An electron around a charged core in a ring with a magnetic field and a Neumann wall: local-energy bounds

In effective atomic units, H = ½(−i∇ + A)² − 1/r acts in the 2D continuum region 1 < r < 2, with ∂ψ/∂r = 0 at r = 1 and ψ = 0 at r = 2. The vector potential A_φ = r describes a uniform field B = 2. States go as e^(imφ). Bound E, the lowest level with m = −1, from both sides. Levels are counted within that sector.

Bounds, including intermediate ones, are rounded outwards (lower ones down, upper ones up). Gaps and shortfalls come from the printed numbers.

Here ½(m/r + A_φ)² = 0.5/r² − 1 + ½r². Since −1/r − 1 + ½r² ≥ −1.5, and the lowest level without it is at least 1.917, E ≥ 0.4170.

Put r = 1 + x and write the radial function as f(x). On 0 < x < 1,
  Hf = [−(1 + 2x + x²)f″ − (1 + x)f′ − (2 + 2x − 4x² − 4x³ − x⁴)f]/(2 + 4x + 2x²).
The boundary conditions are f′(0) = 0 and f(1) = 0. If f > 0 inside, E lies between the extremes of the local energy e = Hf/f (Barta). For e to stay finite, f needs f″(1) = −½f′(1).

Degree 3 allows:
  f = (1 − x)(3 + 3x − 2x²) = 3 − 5x² + 2x³,
  f′ = −10x + 6x²,
  f″ = −10 + 12x,
  (2 + 4x + 2x²)·Hf = 4 + 12x + 12x² − 21x⁴ − 12x⁵ + 3x⁶ + 2x⁷,
  e = (4 + 16x + 28x² + 28x³ + 7x⁴ − 5x⁵ − 2x⁶)/(6 + 18x + 14x² − 2x³ − 4x⁴).
Expand both polynomials in x^j(1 − x)^(6 − j):
j | numerator | denominator | ratio
0 | 4 | 6 | 0.67
1 | 40 | 54 | 0.74
2 | 168 | 194 | 0.87
3 | 380 | 354 | 1.07
4 | 479 | 344 | 1.39
5 | 309 | 168 | 1.84
6 | 76 | 32 | 2.38
The denominators are positive, so f has no other zero and e is a weighted mean of the ratios. Rows 0 and 6, rounded outwards, prove 0.66 ≤ E ≤ 2.38.

Degree 6 does better:
  f = (1 − x)(34 + 34x − 35x² − x³ + 11x⁴ − 3x⁵) = 34 − 69x² + 34x³ + 12x⁴ − 14x⁵ + 3x⁶,
  f′ = −138x + 102x² + 48x³ − 70x⁴ + 18x⁵,
  f″ = −138 + 204x + 144x² − 280x³ + 90x⁴,
  (2 + 4x + 2x²)·Hf = 70 + 142x − 104x² − 156x³ + 14x⁴ + 16x⁵ + 29x⁶ + 20x⁷ − 32x⁸ − 2x⁹ + 3x¹⁰,
  e = (70 + 212x + 108x² − 48x³ − 34x⁴ − 18x⁵ + 11x⁶ + 31x⁷ − x⁸ − 3x⁹)/(68 + 204x + 134x² − 74x³ − 52x⁴ + 36x⁵ + 10x⁶ − 6x⁷).
Expand both polynomials in x^j(1 − x)^(9 − j):
j | numerator | denominator | ratio
0 | 70 | 68 | 1.0294
1 | 842 | 816 | 1.0319
2 | 4324 | 4214 | 1.0261
3 | 12524 | 12288 | 1.0192
4 | 22638 | 22310 | 1.0147
5 | 26532 | 26204 | 1.0125
6 | 20171 | 19980 | 1.0096
7 | 9620 | 9584 | 1.0038
8 | 2646 | 2640 | 1.0023
9 | 328 | 320 | 1.0250
Rows 8 and 1, rounded outwards, prove 1.0022 ≤ E ≤ 1.0319. Subdivision sharpens that to 1.0078 ≤ E ≤ 1.0299, with e least near x = 0.76.

The next level in the sector is Δ ≈ 10.2 higher. Polynomials fitted to flatten e about a numerical solution's energy, checked exactly, give:
degree | lower | upper | gap/Δ | seconds
5 | 0.989 | 1.058 | 0.0068 | 0.008
7 | 1.0196 | 1.0215 | 1.9e-4 | 0.01
9 | 1.020581 | 1.020597 | 1.6e-6 | 0.01
11 | 1.0205884 | 1.0205896 | 1.2e-7 | 0.02

At E ≈ 1.021 the eigenfunction's series begins 1 − 2.02x² + 1.01x³ + 0.259x⁴ − 0.204x⁵, and f/34 begins 1 − 2.03x² + x³ + 0.353x⁴ − 0.412x⁵. The printed f of degree 6 has ⟨r⟩ ≈ 1.304, against 1.305 for the eigenfunction (both uncertified). Its bounds are 0.0022 Δ apart, while its mean energy is only 4.5e-7 Δ above E (from unrounded values). The comparison bound falls short of the best upper bound by 0.059 Δ (potential's minimum).

Local-energy bounds on the lowest level at five values of m:
m | lower | upper
1 | 3.020 | 3.021
0 | 1.705 | 1.706
−1 | 1.020 | 1.021
−2 | 0.957 | 0.958
−3 | 1.489 | 1.490
So E lies above the lowest level of m = −2, and below every level of m = 1, 0 and −3.